Ground-state bootstrap of two coupled Kerr oscillators with one-photon driving

Bosonic modes a and b have, with no cut-off on the number of quanta,
  H = a†²a² + a†a + 3(a† + a) + 0.5b†²b² + b†b − 0.25(a†²b² + b†²a²) + (a†²b + b†a²).
Bound its lowest eigenvalue E₀ on both sides.

Bounds, including derived ones, are rounded outwards (lower ones down, upper ones up). Widths and growth factors come from the printed numbers, and keep two significant digits.

Means are taken in a ground state, averaged over complex conjugation, so they are real. The equations of motion are
  [a, H] = 2a†a² − 0.5a†b² + 2a†b + a + 3
  [b, H] = −0.5b†a² + b†b² + a² + b
Stationarity, ⟨[O, H]⟩ = 0, gives
  O = a: 2⟨a†a²⟩ − 0.5⟨b†²a⟩ + 2⟨b†a⟩ + ⟨a⟩ + 3 = 0
  O = b: −0.5⟨b†a²⟩ + ⟨b†b²⟩ + ⟨a²⟩ + ⟨b⟩ = 0
  O = a²: 4⟨a†a³⟩ − ⟨a†ab²⟩ + 4⟨a†ab⟩ + 4⟨a²⟩ − 0.5⟨b²⟩ + 6⟨a⟩ + 2⟨b⟩ = 0
  O = a†b: −2.5⟨a†b†a²⟩ + 1.5⟨b†²ab⟩ + ⟨a†a²⟩ − 2⟨b†ab⟩ − 3⟨b⟩ = 0
  O = ab: −0.5⟨b†a³⟩ + 2⟨a†a²b⟩ + ⟨b†ab²⟩ − 0.5⟨b†³a⟩ + ⟨a³⟩ + 2⟨b†²a⟩ + 2⟨ab⟩ + 3⟨b⟩ = 0
No operator lowers the ground energy, so ⟨O†[H, O]⟩ ≥ 0:
  O = a: −2⟨a†²a²⟩ + 0.5⟨b†²a²⟩ − 2⟨b†a²⟩ − ⟨a†a⟩ − 3⟨a⟩ ≥ 0
  O = a†: 2⟨a†²a²⟩ − 0.5⟨b†²a²⟩ + 2⟨b†a²⟩ + 5⟨a†a⟩ + 3⟨a⟩ + 1 ≥ 0
  O = b: 0.5⟨b†²a²⟩ − ⟨b†²b²⟩ − ⟨b†a²⟩ − ⟨b†b⟩ ≥ 0
  O = b†: −0.5⟨b†²a²⟩ + ⟨b†²b²⟩ + ⟨b†a²⟩ + 3⟨b†b⟩ + 1 ≥ 0
  O = a†a: ⟨b†²a²⟩ − 4⟨b†a²⟩ − 3⟨a⟩ ≥ 0
  O = a†b: 0.5⟨a†b†²a³⟩ + 2⟨a†²b†a²b⟩ − 0.5⟨b†³a²b⟩ − ⟨a†b†²ab²⟩ − ⟨a†b†a³⟩ + 2⟨b†²a²b⟩ + 0.5⟨b†²a²⟩ + 4⟨a†b†ab⟩ − ⟨b†²b²⟩ − ⟨b†a²⟩ + 3⟨b†ab⟩ ≥ 0

By themselves, squares O†O with O above degree 2 add nothing, since their leading terms can't cancel. They count in the rows that impose both ⟨O†O⟩ ≥ 0 and ⟨O†[H, O]⟩ ≥ 0. The table has the least and greatest ⟨H⟩ that the constraints allow, for all O up to a degree, from exactly checked semidefinite duals. The width between them is relative to 0.121, the best upper bound's gain over the best coherent state, whose energy is about −6.332.

constraints | free moments | lower | upper | width | seconds
squares only | 37 | −6.45333 | none | — | 0.04
both, degree 2 | 58 | −6.45333 | −6.280 | 1.4 | 0.2
both, degree 3 | 131 | −6.45313720 | −6.4531330 | 3.5×10⁻⁵ | 3
both, degree 4 | 243 | −6.453136927 | −6.453136926 | 8.3×10⁻⁹ | 35

A trial state with 30 oscillator states a mode gives E₀ ≤ −6.453136926. With constraints left out at degree 3, each bound's distance from the opposite end of the best interval, [−6.453136927, −6.453136926], grows by the factor in brackets:

restriction | lower | upper
O above degree 2 only annihilates | −6.453207 (×260) | −6.4497 (×880)
O above degree 2 has at most one creation operator | −6.4531455 (×31) | −6.45292 (×55)
no O above degree 2 mixes modes | −6.453160 (×84) | −6.4516 (×390)
⟨O†[H, O]⟩ ≥ 0 only to degree 2, stationarity kept | −6.4531390 (×7.6) | −6.453066 (×18)
⟨O†O⟩ only to degree 2 | −6.453216 (×290) | −6.4505 (×670)

With ⟨H⟩ at most the trial state's energy, the constraints bound other means, beside uncertified values.

mean of | certified at degree 3 | an optimum with squares only
a†a | [2.40841, 2.40842] | 2.41
b†b | [1.98223, 1.98224] | 1.98
a†²a² | [5.39390, 5.39392] | 5.39
a† + a | [−3.08882, −3.08881] | −3.09
a†² + a² | [4.56333, 4.56335] | 4.56
a†b + b†a | [4.35172, 4.35174] | 4.35
a†b† + ab | [4.07339, 4.07341] | 4.07
a†b†ab | [4.43549, 4.43551] | 4.44

The best coherent state, rounded to a = −1.5 and b = −1.4, gives E₀ ≤ −6.311. The ratio ⟨a†²a²⟩/⟨a†a⟩² is in [0.9299, 0.9300], so the number distribution is narrower than Poisson's. The variance of a + a† is in [0.8393, 0.8395], below the vacuum's 1. The covariance of a†a and b†b is negative, in [−0.33858, −0.33851].